Two-electron density-matrix bounds for triplet MgSi at 4.4 Å, (6e, 8o)

The bond is stretched from 2.56 to 4.4 Å. H is the Coulomb Hamiltonian of 6 electrons in the 8 natural orbitals of a ³A₂ CASSCF/cc-pVTZ solution, with 10 inner orbitals (6 a₁, 2 b₁, 2 b₂) kept full. This finite model is defined by its integrals in double precision, and its lower bounds say nothing about the continuum.

Orbitals (C2v labels; main atomic weights; outer means beyond the valence shells):
1 (a₁): Si 3sσ
2 (a₁): Mg 3sσ
3 (b₁), 4 (b₂): Si 3pπ
5 (a₁): σ; Mg 3p 77%, Si 3p 19%
6 (a₁): σ*; Si 3p 76%, Mg 3p 19%
7 (b₁), 8 (b₂): outer Si dπ

The determinant Φ with occupations |22110000⟩ and unpaired spins up lies at −488.4649 hartree. E is H's lowest triplet eigenvalue, in millihartree (mEh) from there, and −E will be called the correlation energy. How closely does each positivity condition bound E, and what does it forbid?

Energy bounds are rounded outwards (lower ones down, upper ones up). The gaps and percentages that follow come from the printed numbers, and are rounded down where marked ≥.

⟨H⟩ is linear in the one- and two-electron density matrices (the moments), so its minimum under conditions that every state obeys is a lower bound, here certified in interval arithmetic. The minimizing moments are called the optimum. With annihilators a, occupations n = a†a and their total N, ⟨B†B⟩ ≥ 0 for any linear combination B of monomials aa (D), a†a† (Q) or a†a (G). For aaa (T1) or a†aa (T2), the three-electron terms cancel in ⟨B†B + BB†⟩ ≥ 0. With S_z = S = 1, the sum rules are ⟨X(N↑ − 4)⟩ = ⟨X(N↓ − 2)⟩ = ⟨XS₊⟩ = 0 for X = 1 or a†a. They fix 6 ↑↑, 8 ↑↓ and 1 ↓↓ electron pairs, and 6, 24 and 15 hole pairs. The 876 distinct moments fill blocks of these sizes.
operators | A₁ | A₂ | B₁ | B₂
D, Q, ΔS_z = 0 | 24 | 8 | 16 | 16
D, Q, ΔS_z = ±1 | 8 | 4 | 8 | 8
G, ΔS_z = 0 | 48 | 16 | 32 | 32
G, ΔS_z = ±1 | 24 | 8 | 16 | 16
T1, ΔS_z = ±1/2 | 64 | 48 | 56 | 56
T1, ΔS_z = ±3/2 | 12 | 16 | 14 | 14
T2, ΔS_z = ±1/2 | 224 | 144 | 184 | 184
T2, ΔS_z = ±3/2 | 64 | 48 | 56 | 56

H couples Φ by V = 59 mEh to a function with occupations |20112000⟩ that lies Δ = 296 above it, so those two alone reach about Δ/2 − √(V² + Δ²/4) = −11. Full CI (384 ³A₂ functions) gives a state Ψ with the leading weights |22110000⟩ 0.920, |20112000⟩ 0.035, |02110200⟩ 0.012, |12010110⟩ 0.0073, |12100101⟩ 0.0073, |02111100⟩ 0.0045 and occupations 1.942, 1.916, 0.990, 0.990, 0.087, 0.052, 0.012, 0.012. Ψ proves E ≤ −46.0273 and is numerically exact, so a lower bound's gap to that is its own slack. Among cheaper upper bounds, CISD (85 functions) gives −44.09, CISDT (227 functions) gives −44.17 and CISDTQ (349 functions) gives −46.0163, with excitations counted by orbital occupations.

In the ladder, Pauli caps each spin orbital at one electron. An eigenvalue is the least value of a condition's mean square over B with coefficients of norm 1, and the last column has those below −10⁻⁵ of the next two conditions, at each optimum.
conditions | E ≥ | gap | gap over −E | seconds | eigenvalues
D | −1376 | 1329.9727 | 2890% | 0.3 | Q −2.0, G −6.4
D+Pauli | −948 | 901.9727 | 1960% | 0.5 | Q −1.0, G −3.9
DQ | −259 | 212.9727 | 463% | 0.5 | G −0.90, T1 −0.49
DG | −50.72 | 4.6927 | 10% | 0.8 | Q −0.015, T1 −0.017
DQG | −49.11 | 3.0827 | 6.7% | 0.8 | T1 −0.0061, T2 −0.011
DQG+T1 | −47.855 | 1.8277 | 4.0% | 1.6 | T2 −0.0027
DQG+T2 | −46.0823 | 0.0550 | 0.12% | 8.3 | T1 −0.00005
DQG+T1+T2 | −46.0772 | 0.0499 | 0.11% | 10 | –

D alone lets orbital 2 [Mg 3sσ] hold 2.94 electrons, and Pauli closes 32% of the D gap.

The D+Pauli optimum violates Q, for example on orbitals 1 [Si 3sσ] and 2 [Mg 3sσ]. For B = a†₁↑a†₂↑, B†B = (1−n₁↑)(1−n₂↑) = 1 − n₁↑ − n₂↑ + n₁↑n₂↑ has the mean 0.001 in Ψ, but −0.994 in that optimum. In all, Q closes 76% of the D+Pauli gap. Imposing this inequality alone gains next to nothing. All of Q on these 2 orbitals gives E ≥ −741, or 30% of the gain from Q.

The DQ optimum violates G, for example on orbitals 2 [Mg 3sσ] and 6 [σ*]. For B = a†₂↑a₆↓, B†B = (1−n₂↑)n₆↓ = n₆↓ − n₂↑n₆↓ has the mean 0.004 in Ψ, but −0.209 in that optimum. In all, G closes 99% of the DQ gap. Imposing this inequality alone gains next to nothing. All of G on these 2 orbitals gains next to nothing.

The DG optimum violates Q, for example on orbitals 3, 4 [Si 3pπ]. For B = a†₃↑a†₄↑, B†B = (1−n₃↑)(1−n₄↑) = 1 − n₃↑ − n₄↑ + n₃↑n₄↑ has the mean 0.001 in Ψ, but −0.008 in that optimum. In all, Q closes 34% of the DG gap. Imposing this inequality alone gives E ≥ −50.68, or 2.5% of the gain from Q. All of Q on these 2 orbitals gives E ≥ −50.68, or 2.5% of that gain.

The DQG optimum violates T1, for example on orbitals 1 [Si 3sσ], 5 [σ] and 6 [σ*]. For B = a₆↑a₅↑a₁↑ (braces are anticommutators), {B†, B} = n₁↑n₅↑n₆↑ + (1−n₁↑)(1−n₅↑)(1−n₆↑) = 1 − n₁↑ − n₅↑ − n₆↑ + n₁↑n₅↑ + n₁↑n₆↑ + n₅↑n₆↑ has the mean 0.002 in Ψ, but −0.004 in that optimum. In all, T1 closes 41% of the DQG gap. Imposing this inequality alone gains next to nothing. All of T1 on these 3 orbitals gives E ≥ −49.08, or 2.4% of the gain from T1.

The DQG optimum violates T2, for example on orbitals 1 [Si 3sσ], 2 [Mg 3sσ] and 6 [σ*]. For B = a†₂↓a₆↑a₁↑, {B†, B} = n₁↑(1−n₂↓)n₆↑ + (1−n₁↑)n₂↓(1−n₆↑) = n₂↓ − n₁↑n₂↓ + n₁↑n₆↑ − n₂↓n₆↑ has the mean 0.0070 in Ψ, but −0.0019 in that optimum. In all, T2 closes 98% of the DQG gap. Imposing this inequality alone gains next to nothing. All of T2 on these 3 orbitals gains next to nothing.

The DQG+T1 optimum violates T2, for example on orbitals 3, 4 [Si 3pπ] and 7, 8 [outer Si dπ]. Take B₁ = a†₄↑a₇↑a₄↓ and B₂ = a†₈↑a₄↓a₃↑.
rounded mean of | Ψ | DQG+T1
{B₁†, B₁} = (1−n₄↑)n₄↓n₇↑ + n₄↑(1−n₄↓)(1−n₇↑) = n₄↑ − n₄↑n₄↓ − n₄↑n₇↑ + n₄↓n₇↑ | 0.9820 | 0.9704
{B₂†, B₂} = n₃↑n₄↓(1−n₈↑) + (1−n₃↑)(1−n₄↓)n₈↑ | 0.0013 | 0.0005
{B₁†, B₂} = [n₄↓ + (1−n₄↓)]a†₇↑a†₈↑a₄↑a₃↑ = a†₇↑a†₈↑a₄↑a₃↑ | −0.0296 | −0.0356
In the last column the cross term's size exceeds the Cauchy–Schwarz limit √(0.9704×0.0005) = 0.0220. For B = B₁ + 19B₂, ⟨B†B + BB†⟩ = 0.9704 + 361×0.0005 − 38×0.0356 = −0.2019, against 0.3265 in Ψ. In all, T2 closes 97% of the DQG+T1 gap. Imposing this 2×2 block alone gives E ≥ −47.849, or 0.3% of the gain from T2. All of T2 on these 4 orbitals gives E ≥ −47.513, or 19% of that gain.

The optima's moments, here and above, are uncertified. In this selection, n with no arrow counts both spins, and S is an orbital's spin.
rounded mean of | Ψ | DQG+T1+T2 | DQG+T1 | DQG | DQ
n₁ | 1.942 | 1.941 | 1.939 | 1.938 | 1.463
n₂ | 1.916 | 1.915 | 1.907 | 1.897 | 1.007
n₃, n₄ | 0.990 | 0.990 | 0.980 | 0.979 | 0.821
n₅ | 0.087 | 0.088 | 0.100 | 0.106 | 1.026
n₆ | 0.052 | 0.053 | 0.067 | 0.072 | 0.684
n₇, n₈ | 0.012 | 0.012 | 0.014 | 0.015 | 0.089
a†₅↑a†₅↓a₂↓a₂↑ | −0.185 | −0.185 | −0.185 | −0.186 | 0.010
a†₆↑a†₆↓a₁↓a₁↑ | −0.110 | −0.110 | −0.114 | −0.116 | −0.081
a†₇↑a†₇↓a₁↓a₁↑ | −0.026 | −0.026 | −0.031 | −0.033 | −0.034
S₃·S₄ | 0.245 | 0.245 | 0.240 | 0.238 | 0.131
S₅·S₆ | −0.007 | −0.007 | −0.007 | −0.006 | 0.025

So −46.0772 ≤ E ≤ −46.0273. CISD provably holds at least 44.09/49.11 ≥ 89.7% of the correlation energy by DQG, and 44.09/46.0772 ≥ 95.6% by DQG+T1+T2.